The ground-state spin of Ni₁₅ as a triangle between two hexagons

All 15 sites are Ni²⁺ (s = 1). H = Σ J Sᵢ·Sⱼ over 24 bonds (model values, cm⁻¹):
J = 12 on 1–2, 3–4, 5–6, 7–8, 9–10, 11–12
J = 8 on 1–6, 2–3, 4–5, 7–12, 8–9, 10–11
J = 4 on 1–3, 1–5, 2–13, 3–5, 4–14, 6–15, 7–9, 7–11, 8–13, 9–11, 10–14, 12–15
Without diagonalizing, which total spin from 0 to 15 has the least energy E(S)? M is the total Sᶻ.

Bounds are rounded outwards (lower ones down, upper ones up). Differences and the percentage come from the printed bounds.

Lieb–Mattis fails on the loop 1–2–3–1, with its 3 antiferromagnetic bonds. A best collinear state turns 2, 4, 6, 8, 10, 12 down and frustrates 1–3, 1–5, 3–5, 7–9, 7–11, 9–11, for an energy −168 + 2×24 = −120 and |M| = 3. A matrix-product state certifies E(3) ≤ −170.84. Any sector with a lower bound above that is out.

Split H − 22M into solvable pieces, whose minima add up to a lower bound. S(A) sums the spins on the sites A, and a ⊗ b → c gives the sizes of two spins and of their sum. M′ is a piece's own M:
  6 S₁·S₂ − 6M′ is least at 1 ⊗ 1 → 0: 6×(−2) − 6×0 = −12; likewise S₃·S₄, S₅·S₆, S₇·S₈, S₉·S₁₀ and S₁₁·S₁₂
  4 S₁·S₆ − 4M′ is least at 1 ⊗ 1 → 0: 4×(−2) − 4×0 = −8; likewise S₂·S₃, S₄·S₅, S₇·S₁₂, S₈·S₉ and S₁₀·S₁₁
  2 S₂·S₁₃ − 4M′ is least at 1 ⊗ 1 → 1: 2×(−1) − 4×1 = −6; likewise S₄·S₁₄, S₆·S₁₅, S₈·S₁₃, S₁₀·S₁₄ and S₁₂·S₁₅
  2 S₂·S(1,13) − 4M′ is least at 1 ⊗ 2 → 1: 2×(−3) − 4×1 = −10; likewise S₄·S(3,14), S₆·S(5,15), S₈·S(7,13), S₁₀·S(9,14) and S₁₂·S(11,15)
  2 S(1,2,3)² − 4M′ is least at spin 0: 2×0 − 4×0 = 0; likewise S(1,5,6)², S(3,4,5)², S(7,8,9)², S(7,11,12)² and S(9,10,11)²
Bonds in several pieces get their full J: 6 + 4 + 2 = 12 on 1–2; 2×4 = 8 on 1–6; 2×2 = 4 on 2–13 (and bonds equivalent by symmetry). The pieces' fields total 6 + 4×4 = 22 on 1…12; 4×4 = 16 on 13, 14, 15. The field missing on single spins costs at most 3×6×1 = 18. Subtract the squares' s(s+1) terms, 72. The sum is −6×12 − 6×8 − 6×6 − 6×10 − 18 − 72 = −306, so at M = S, E(S) ≥ −306 + 22S. That reaches −170.84 at S ≈ 6.14, and excludes S ≥ 7.

A moment bound minimizes ⟨H⟩ requiring only ⟨O†O⟩ ≥ 0 for spin polynomials O of a given degree (at degree 3, scalars and vectors on connected sites), and that S² acts as S(S+1) in the moments used. Optimality adds two facts about a sector's lowest state: ⟨[H, Sᵢ·Sⱼ×Sₖ]⟩ = 0, and ⟨[O, [H, O]]⟩ ≥ 0 for O = Σ c Sᵢ·Sⱼ. Certified bounds on E(S) (costs are for S = 3), with a dash where one wasn't run:
S | multiplets | degree 1 (19 moments, <0.1 s) ≥ | degree 2 (962, 4 s) ≥ | + optimality (962, 7 s) ≥ | + degree 3 (3183, 21 s) ≥ | trial ≤
0 | 83,097 | −216.57 | −167.44 | – | – | –
1 | 227,475 | −225.74 | −169.62 | – | – | –
2 | 315,420 | −231.71 | −171.83 | −171.15 | −168.58 | −167.09
3 | 334,425 | −236.79 | −173.38 | −172.62 | −171.25 | −170.84
4 | 295,659 | −237.61 | −163.80 | −162.80 | −161.02 | −159.46
5 | 224,796 | −225.61 | −150.40 | – | – | –
6 | 148,785 | −211.09 | −133.77 | – | – | –
The spins not listed are already excluded.

Degree 1 removes none; degree 2 removes S = 0, 1, 4, 5 and 6; optimality removes none; degree 3 removes S = 2. E(3) is enclosed to 0.41 cm⁻¹ (0.24% of 170.84). So the ground state has S = 3, as the collinear state suggests. The lowest level of another spin lies between −169.62 + 170.84 = 1.22 and −167.09 + 171.25 = 4.16 cm⁻¹ higher.

Uncertified mean ⟨Sᶻᵢ⟩ at M = S = 3 in the last relaxation (trial state in brackets): 0.60 (0.61) on {1,3,5,7,9,11}, −0.55 (−0.56) on {2,4,6,8,10,12}, 0.90 (0.90) on {13,14,15}.